NO¹³⁺ at a bond length of 0.1: a two-sided bound from Temple's inequality, with a James–Coolidge function

Electrons 1 and 2 move around two fixed nuclei on the z axis: A, of charge 8, at z = −0.05, and B, of charge 7, at z = 0.05. Electron 1's distances from them are a₁ and b₁, electron 2's are a₂ and b₂, u is the distance between the electrons, and ∇ acts on the coordinates of both. E is the ground-state energy. In atomic units, without the constant Coulomb energy between A and B,
  H = −∇²/2 + V, with V = −8/a₁ − 8/a₂ − 7/b₁ − 7/b₂ + 1/u.
The task is to bound E from both sides, without a basis set. Proved bounds are rounded outwards at each step, starting from unrounded values, and the window comes from the printed bounds.

Use the prolate spheroidal coordinates λ₁ = (a₁ + b₁)/0.1 and μ₁ = (a₁ − b₁)/0.1, let p₁ = λ₁² − μ₁², and likewise for electron 2, so that V = 1/u − 300λ₁/p₁ − 300λ₂/p₂ + 20μ₁/p₁ + 20μ₂/p₂. The ground state is unique and positive, so it is a function of λ₁, μ₁, λ₂, μ₂ and u that is symmetric in 1 and 2. With Δ = ∇²,
  |∇λ₁|² = 400(λ₁² − 1)/p₁, |∇μ₁|² = 400(1 − μ₁²)/p₁, |∇u|² = 2, Δλ₁ = 800λ₁/p₁, Δμ₁ = −800μ₁/p₁, Δu = 4/u,
  ∇λ₁·∇u = (λ₁(p₁ − λ₂² − μ₂² + 400u²) + 2λ₂μ₁μ₂)/(2up₁),
  ∇μ₁·∇u = −(μ₁(−p₁ − λ₂² − μ₂² + 400u²) + 2λ₁λ₂μ₂)/(2up₁),
and likewise with 1 and 2 exchanged. The other products of gradients are 0.

Let E₁ be the next level among states of this form. On these states (H − E)(H − E₁) ≥ 0, as no level lies between. For a trial state with mean ⟨H⟩ < E₁ and variance σ² = ⟨H²⟩ − ⟨H⟩², that gives
  ⟨H⟩ − σ²/(E₁ − ⟨H⟩) ≤ E ≤ ⟨H⟩ (Temple's inequality).
E₁ may be replaced by a proved lower bound that is still above ⟨H⟩, but not by a variational estimate, which is too high. So first bound E₁ from below.

Leaving out the repulsion can only lower each level, and leaves sums of two orbital energies. The two orbitals have opposite angular momenta about the axis, and a larger angular momentum costs more. The lowest such state of this form is 1σ², and every other is at least as high as 1σ2σ or 1π².

To bound the orbital energies from below, let T = (k² − ∇²)/2 for one electron, and let −U be its attraction to the nuclei. By the Birman–Schwinger principle, it has as many levels below −k²/2 as kT⁻¹U has eigenvalues above k. For one nucleus of charge Z, that operator's eigenvalues are Z/n, and its eigenfunctions are the Sturmians of shell n, which are hydrogen-like orbitals that all have the exponent k. Keep the shells n ≤ N on each nucleus, and raise its other eigenvalues to Z/(N + 1). The result is the constant 15/(N + 1) plus an operator of finite rank, whose eigenvalues come from the Sturmians' overlaps, such as (1 + kR) exp(−kR) for two 1s Sturmians a distance R apart. Solving for k, separately for each parity in x and y, gives these lower bounds:
  orbital | N = 1 | N = 2 | N = 3
  1σ | −91.67 | −89.92 | −89.52
  2σ | −34.01 | −30.78 | −30.43
  1π | −28.14 | −27.37 | −27.27
Those for N = 3 were verified in interval arithmetic. They give −119.95 for 1σ2σ and −54.54 for 1π², which proves E₁ ≥ −119.95.

Now take ψ = P exp(−S), with P a polynomial and S = α(λ₁ + λ₂) + β(μ₁ + μ₂). Then
  Hψ = (WP + ∇S·∇P − ΔP/2) exp(−S), with W = V + ΔS/2 − |∇S|²/2.
If every term of P has a factor 1 + u/2 or u², the pole 1/u cancels. The variance is the mean square of Hψ/ψ − ⟨H⟩, the deviation of the local energy. The tables of regions show where that is large, but do not steer the search. Each round screens the unused terms in a fixed list of 46, with rough integrals and exponents. It shortlists the three that look best and, at random, up to three that look poorer, optimizes these more accurately, and keeps whichever gives the least σ². From round 4 on, it also keeps the runner-up, not counting near-ties, if that cuts σ² by a further 12% or so. For each state that is kept, P is optimized again after S is rounded. These rounds are only computed, and the last state is then treated rigorously.

Start with S = 0.64(λ₁ + λ₂) + 0.06(μ₁ + μ₂) and P = 1 + u/2.
Then ⟨H⟩ ≈ −170.6 and σ² ≈ 330. Temple's correction is about 330/51 ≈ 6.5.

Round 1. Of five regions, which may overlap, these have the largest shares of the variance:
  region | probability | share of σ² | mean deviation there
  u < 0.1 | 16% | 33% | 1
  an electron within 0.03 of a nucleus | 7% | 52% | −23
  μ₁μ₂ > 0.4 | 9% | 22% | −17
With the parameters that minimize σ² for each shortlisted term:
  term | its coefficient | ⟨H⟩ | σ²
  u³ | no gain (meaning under about 1%)
  (1 + u/2)(λ₁μ₂ + λ₂μ₁) | no gain
  (1 + u/2)(μ₁² + μ₂²) | 0.074 | −170.94 | 17.3
  u⁴ | no gain
  (1 + u/2)(λ₁μ₁² + λ₂μ₂²) | 0.059 | −170.77 | 79.4
  (1 + u/2)(λ₁μ₂² + λ₂μ₁²) | 0.020 | −170.89 | 84.3
Keep (1 + u/2)(μ₁² + μ₂²). Rounded, S = 0.624(λ₁ + λ₂) + 0.052(μ₁ + μ₂) and P = (1 + u/2)(1 + 0.074(μ₁² + μ₂²)).
Then ⟨H⟩ ≈ −170.94 and σ² ≈ 17. Temple's correction is about 17/51 ≈ 0.33.

Round 2. Of five regions, which may overlap, these have the largest shares of the variance:
  region | probability | share of σ² | mean deviation there
  u < 0.1 | 15% | 32% | −4
  an electron within 0.03 of a nucleus | 7% | 20% | 2
  an electron over 0.2 from both nuclei | 22% | 29% | 3.1
With the parameters that minimize σ² for each shortlisted term:
  term | its coefficient | ⟨H⟩ | σ²
  u²(λ₁ + λ₂) | −0.081 | −170.99 | 11.0
  u³(λ₁μ₂ + λ₂μ₁) | no gain
  (1 + u/2)(λ₁² + λ₂²) | −0.0035 | −170.99 | 10.2
  u² | −0.89 | −171.00 | 7.85
  λ₁λ₂(1 + u/2) | no gain
Keep u². Rounded, S = 0.616(λ₁ + λ₂) + 0.051(μ₁ + μ₂) and P = (1 + u/2)(1 + 0.076(μ₁² + μ₂²)) − 0.9u².
Then ⟨H⟩ ≈ −171.00 and σ² ≈ 7.9. Temple's correction is about 7.9/51 ≈ 0.15.

Round 3. Of five regions, which may overlap, these have the largest shares of the variance:
  region | probability | share of σ² | mean deviation there
  u < 0.1 | 15% | 25% | −1.3
  an electron within 0.03 of a nucleus | 8% | 29% | 1
  an electron over 0.2 from both nuclei | 21% | 30% | 1.7
With the parameters that minimize σ² for each shortlisted term:
  term | its coefficient | ⟨H⟩ | σ²
  (1 + u/2)(λ₁² + λ₂²) | −0.0021 | −171.02 | 5.60
  (1 + u/2)(λ₁³ + λ₂³) | −0.00015 | −171.01 | 6.98
  u³(μ₁ + μ₂) | no gain
  (1 + u/2)(λ₁ + λ₂) | 0.074 | −171.01 | 6.71
  u²(μ₁² + μ₂²) | −0.053 | −171.00 | 7.70
  (1 + u/2)(μ₁ + μ₂) | no gain
Keep (1 + u/2)(λ₁² + λ₂²). Rounded, S = 0.61(λ₁ + λ₂) + 0.05(μ₁ + μ₂) and P = (1 + u/2)(1 + 0.074(μ₁² + μ₂²) − 0.002(λ₁² + λ₂²)) − 0.7u².
Then ⟨H⟩ ≈ −171.01 and σ² ≈ 5.7. Temple's correction is about 5.7/51 ≈ 0.11.

Round 4. Of five regions, which may overlap, these have the largest shares of the variance:
  region | probability | share of σ² | mean deviation there
  u < 0.1 | 16% | 29% | −1.5
  an electron within 0.03 of a nucleus | 8% | 33% | 1
  an electron over 0.2 from both nuclei | 20% | 29% | 0.2
With the parameters that minimize σ² for each shortlisted term:
  term | its coefficient | ⟨H⟩ | σ²
  (1 + u/2)(λ₁²μ₂ + λ₂²μ₁) | no gain
  (1 + u/2)(λ₁ + λ₂) | 0.061 | −171.02 | 3.68
  (1 + u/2)(λ₁³ + λ₂³) | 0.00044 | −171.02 | 4.14
  λ₁λ₂u² | 0.0092 | −171.02 | 5.05
  u²(λ₁λ₂μ₁ + λ₁λ₂μ₂) | no gain
  u²(λ₁² + λ₂²) | 0.0078 | −171.02 | 4.29
The table's best two together give σ² ≈ 2.02.
Keep (1 + u/2)(λ₁ + λ₂) and (1 + u/2)(λ₁³ + λ₂³). Rounded, S = 0.643(λ₁ + λ₂) + 0.052(μ₁ + μ₂) and P = (1 + u/2)(1 + 0.09(μ₁² + μ₂²) − 0.011(λ₁² + λ₂²) + 0.0623(λ₁ + λ₂) + 0.000752(λ₁³ + λ₂³)) − 0.87u².
Then ⟨H⟩ ≈ −171.02 and σ² ≈ 2.1. Temple's correction is about 2.1/51 ≈ 0.041.

Round 5. Of five regions, which may overlap, these have the largest shares of the variance:
  region | probability | share of σ² | mean deviation there
  u < 0.1 | 16% | 30% | −0.7
  an electron within 0.03 of a nucleus | 8% | 28% | 0.5
  an electron over 0.2 from both nuclei | 20% | 27% | −0.8
With the parameters that minimize σ² for each shortlisted term:
  term | its coefficient | ⟨H⟩ | σ²
  μ₁μ₂u² | −0.15 | −171.03 | 1.84
  (1 + u/2)(μ₁²μ₂ + μ₁μ₂²) | no gain
  u³ | 1.0 | −171.03 | 1.66
  u²(λ₁²μ₁ + λ₂²μ₂) | no gain
  u⁴ | 0.95 | −171.03 | 1.84
Keep u³. Rounded, S = 0.645(λ₁ + λ₂) + 0.052(μ₁ + μ₂) and P = (1 + u/2)(1 + 0.09(μ₁² + μ₂²) − 0.0103(λ₁² + λ₂²) + 0.065(λ₁ + λ₂) + 0.00066(λ₁³ + λ₂³)) − 1.2u² + u³.
Then ⟨H⟩ ≈ −171.03 and σ² ≈ 1.7. Temple's correction is about 1.7/51 ≈ 0.033.

Round 6. With the parameters that minimize σ² for each shortlisted term:
  term | its coefficient | ⟨H⟩ | σ²
  (1 + u/2)(λ₁μ₁μ₂ + λ₂μ₁μ₂) | −0.00052 | −171.03 | 1.64
  u⁴ | −2.9 | −171.03 | 1.48
  u²(λ₁² + λ₂²) | −0.012 | −171.03 | 1.41
  u³(λ₁ + λ₂) | −0.12 | −171.03 | 1.47
Keep u²(λ₁² + λ₂²). Rounded, S = 0.645(λ₁ + λ₂) + 0.052(μ₁ + μ₂) and P = (1 + u/2)(1 + 0.09(μ₁² + μ₂²) − 0.0115(λ₁² + λ₂²) + 0.067(λ₁ + λ₂) + 0.0009(λ₁³ + λ₂³)) − 1.4u² + 2.4u³ − 0.012u²(λ₁² + λ₂²).
Then ⟨H⟩ ≈ −171.03 and σ² ≈ 1.4. Temple's correction is about 1.4/51 ≈ 0.027.

Round 7. Of five regions, which may overlap, these have the largest shares of the variance:
  region | probability | share of σ² | mean deviation there
  u < 0.1 | 16% | 29% | within ±0.05
  an electron within 0.03 of a nucleus | 8% | 35% | −0.1
  μ₁μ₂ > 0.4 | 11% | 26% | −0.2
With the parameters that minimize σ² for each shortlisted term:
  term | its coefficient | ⟨H⟩ | σ²
  u³(λ₁μ₂ + λ₂μ₁) | no gain
  λ₁λ₂(1 + u/2) | −0.00071 | −171.03 | 1.37
  u²(λ₁ + λ₂) | 0.043 | −171.03 | 1.37
  u²(λ₁λ₂μ₁ + λ₁λ₂μ₂) | no gain
  (1 + u/2)(μ₁³ + μ₂³) | 0.0016 | −171.03 | 1.32
Keep (1 + u/2)(μ₁³ + μ₂³). Rounded, S = 0.645(λ₁ + λ₂) + 0.054(μ₁ + μ₂) and P = (1 + u/2)(1 + 0.09(μ₁² + μ₂²) − 0.0115(λ₁² + λ₂²) + 0.067(λ₁ + λ₂) + 0.0009(λ₁³ + λ₂³) + 0.002(μ₁³ + μ₂³)) − 1.4u² + 2.4u³ − 0.012u²(λ₁² + λ₂²).
Then ⟨H⟩ ≈ −171.03 and σ² ≈ 1.3. Temple's correction is about 1.3/51 ≈ 0.025.

Round 8. With the parameters that minimize σ² for each shortlisted term:
  term | its coefficient | ⟨H⟩ | σ²
  (1 + u/2)(λ₁μ₂² + λ₂μ₁²) | 0.0015 | −171.03 | 1.24
  u²(λ₁ + λ₂) | 0.042 | −171.03 | 1.28
  u³(μ₁²μ₂ + μ₁μ₂²) | no gain
  λ₁λ₂(1 + u/2) | −0.00071 | −171.03 | 1.28
Keep (1 + u/2)(λ₁μ₂² + λ₂μ₁²). Rounded, S = 0.656(λ₁ + λ₂) + 0.054(μ₁ + μ₂) and P = (1 + u/2)(1 + 0.091(μ₁² + μ₂²) − 0.012(λ₁² + λ₂²) + 0.084(λ₁ + λ₂) + 0.00094(λ₁³ + λ₂³) + 0.002(μ₁³ + μ₂³) + 0.0015(λ₁μ₂² + λ₂μ₁²)) − 1.5u² + 2.6u³ − 0.012u²(λ₁² + λ₂²).
Then ⟨H⟩ ≈ −171.03 and σ² ≈ 1.3. Temple's correction is about 1.3/51 ≈ 0.025.

Round 9. Of five regions, which may overlap, these have the largest shares of the variance:
  region | probability | share of σ² | mean deviation there
  u < 0.1 | 16% | 27% | within ±0.05
  an electron within 0.03 of a nucleus | 8% | 36% | 0.1
  an electron over 0.2 from both nuclei | 20% | 27% | −0.4
With the parameters that minimize σ² for each shortlisted term:
  term | its coefficient | ⟨H⟩ | σ²
  (1 + u/2)(λ₁μ₁² + λ₂μ₂²) | 0.0031 | −171.028 | 1.14
  u³(λ₁μ₁ + λ₂μ₂) | no gain
  u²(λ₁ + λ₂) | 0.11 | −171.028 | 1.09
  u²(λ₁²μ₁ + λ₂²μ₂) | no gain
  λ₁λ₂u² | 0.011 | −171.027 | 1.17
  u²(λ₁μ₁ + λ₂μ₂) | no gain
The table's best two together give σ² ≈ 0.960.
Keep u²(λ₁ + λ₂) and (1 + u/2)(λ₁μ₁² + λ₂μ₂²). Rounded, S = 0.671(λ₁ + λ₂) + 0.054(μ₁ + μ₂) and P = (1 + u/2)(1 + 0.09(μ₁² + μ₂²) − 0.013(λ₁² + λ₂²) + 0.108(λ₁ + λ₂) + 0.0011(λ₁³ + λ₂³) + 0.002(μ₁³ + μ₂³) + 0.003(λ₁μ₂² + λ₂μ₁²) + 0.004(λ₁μ₁² + λ₂μ₂²)) − 2u² + 2.2u³ − 0.026u²(λ₁² + λ₂²) + 0.14u²(λ₁ + λ₂).
Then ⟨H⟩ ≈ −171.028 and σ² ≈ 0.98. Temple's correction is about 0.98/51 ≈ 0.019.

Round 10. With the parameters that minimize σ² for each shortlisted term:
  term | its coefficient | ⟨H⟩ | σ²
  μ₁μ₂(1 + u/2) | −0.0051 | −171.029 | 0.844
  (1 + u/2)(λ₁μ₁μ₂ + λ₂μ₁μ₂) | −0.0013 | −171.029 | 0.869
  (1 + u/2)(λ₁μ₂ + λ₂μ₁) | no gain
Two more, within 2% of the best, are left out of the table.
Keep μ₁μ₂(1 + u/2). Rounded, S = 0.674(λ₁ + λ₂) + 0.054(μ₁ + μ₂) and P = (1 + u/2)(1 + 0.09(μ₁² + μ₂²) − 0.013(λ₁² + λ₂²) + 0.113(λ₁ + λ₂) + 0.0012(λ₁³ + λ₂³) + 0.0019(μ₁³ + μ₂³) + 0.00353(λ₁μ₂² + λ₂μ₁²) + 0.0042(λ₁μ₁² + λ₂μ₂²) − 0.0051μ₁μ₂) − 2.3u² + 2.2u³ − 0.0294u²(λ₁² + λ₂²) + 0.176u²(λ₁ + λ₂).
Then ⟨H⟩ ≈ −171.028 and σ² ≈ 0.88. Temple's correction is about 0.88/51 ≈ 0.017.

Round 11. Of five regions, which may overlap, these have the largest shares of the variance:
  region | probability | share of σ² | mean deviation there
  u < 0.1 | 16% | 30% | −0.1
  an electron within 0.03 of a nucleus | 8% | 37% | −0.1
  μ₁μ₂ > 0.4 | 11% | 32% | −0.2
With the parameters that minimize σ² for each shortlisted term:
  term | its coefficient | ⟨H⟩ | σ²
  u²(λ₁μ₂² + λ₂μ₁²) | −0.010 | −171.029 | 0.812
  (1 + u/2)(λ₁λ₂μ₁ + λ₁λ₂μ₂) | no gain
  u²(μ₁² + μ₂²) | −0.10 | −171.029 | 0.770
  u²(μ₁²μ₂ + μ₁μ₂²) | no gain
  u³(μ₁² + μ₂²) | −0.16 | −171.029 | 0.811
Keep u²(μ₁² + μ₂²). Rounded, S = 0.674(λ₁ + λ₂) + 0.054(μ₁ + μ₂) and P = (1 + u/2)(1 + 0.087(μ₁² + μ₂²) − 0.013(λ₁² + λ₂²) + 0.112(λ₁ + λ₂) + 0.00114(λ₁³ + λ₂³) + 0.002(μ₁³ + μ₂³) + 0.005(λ₁μ₂² + λ₂μ₁²) + 0.005(λ₁μ₁² + λ₂μ₂²) − 0.006μ₁μ₂) − 2.2u² + 2.3u³ − 0.03u²(λ₁² + λ₂²) + 0.17u²(λ₁ + λ₂) − 0.1u²(μ₁² + μ₂²).
Then ⟨H⟩ ≈ −171.029 and σ² ≈ 0.79. Temple's correction is about 0.79/51 ≈ 0.015.

Round 12. With the parameters that minimize σ² for each shortlisted term:
  term | its coefficient | ⟨H⟩ | σ²
  μ₁μ₂u² | −0.12 | −171.029 | 0.725
  u³(μ₁²μ₂ + μ₁μ₂²) | no gain
  μ₁μ₂u³ | −0.24 | −171.029 | 0.749
  u²(λ₁μ₁μ₂ + λ₂μ₁μ₂) | −0.010 | −171.029 | 0.753
  u³(μ₁ + μ₂) | no gain
  u²(μ₁³ + μ₂³) | no gain
Keep μ₁μ₂u². Rounded, S = 0.676(λ₁ + λ₂) + 0.053(μ₁ + μ₂) and P = (1 + u/2)(1 + 0.087(μ₁² + μ₂²) − 0.013(λ₁² + λ₂²) + 0.115(λ₁ + λ₂) + 0.00114(λ₁³ + λ₂³) + 0.001(μ₁³ + μ₂³) + 0.0053(λ₁μ₂² + λ₂μ₁²) + 0.005(λ₁μ₁² + λ₂μ₂²) − 0.004μ₁μ₂) − 2.2u² + 2u³ − 0.03u²(λ₁² + λ₂²) + 0.19u²(λ₁ + λ₂) − 0.12u²(μ₁² + μ₂²) − 0.12μ₁μ₂u².
Then ⟨H⟩ ≈ −171.029 and σ² ≈ 0.75. Temple's correction is about 0.75/51 ≈ 0.015.
One more round still finds a gain, but only 12 rounds were planned, so stop here.

For the last state kept, Neumann's expansion of 1/u reduces the integrals to one dimension, where they were enclosed in interval arithmetic. One term of (Hψ)² has a factor 1/u², which that expansion can't treat. It is the square of a vector's component along the line between the electrons, and where they are close it was bounded by the whole vector's square, which adds a little to the variance. The result is ⟨H⟩ ≈ −171.02859 and σ² ≤ 0.758. Temple's correction is at most 0.758/51.0 ≤ 0.0149, which proves −171.0435 ≤ E ≤ −171.0285, a window of 0.015.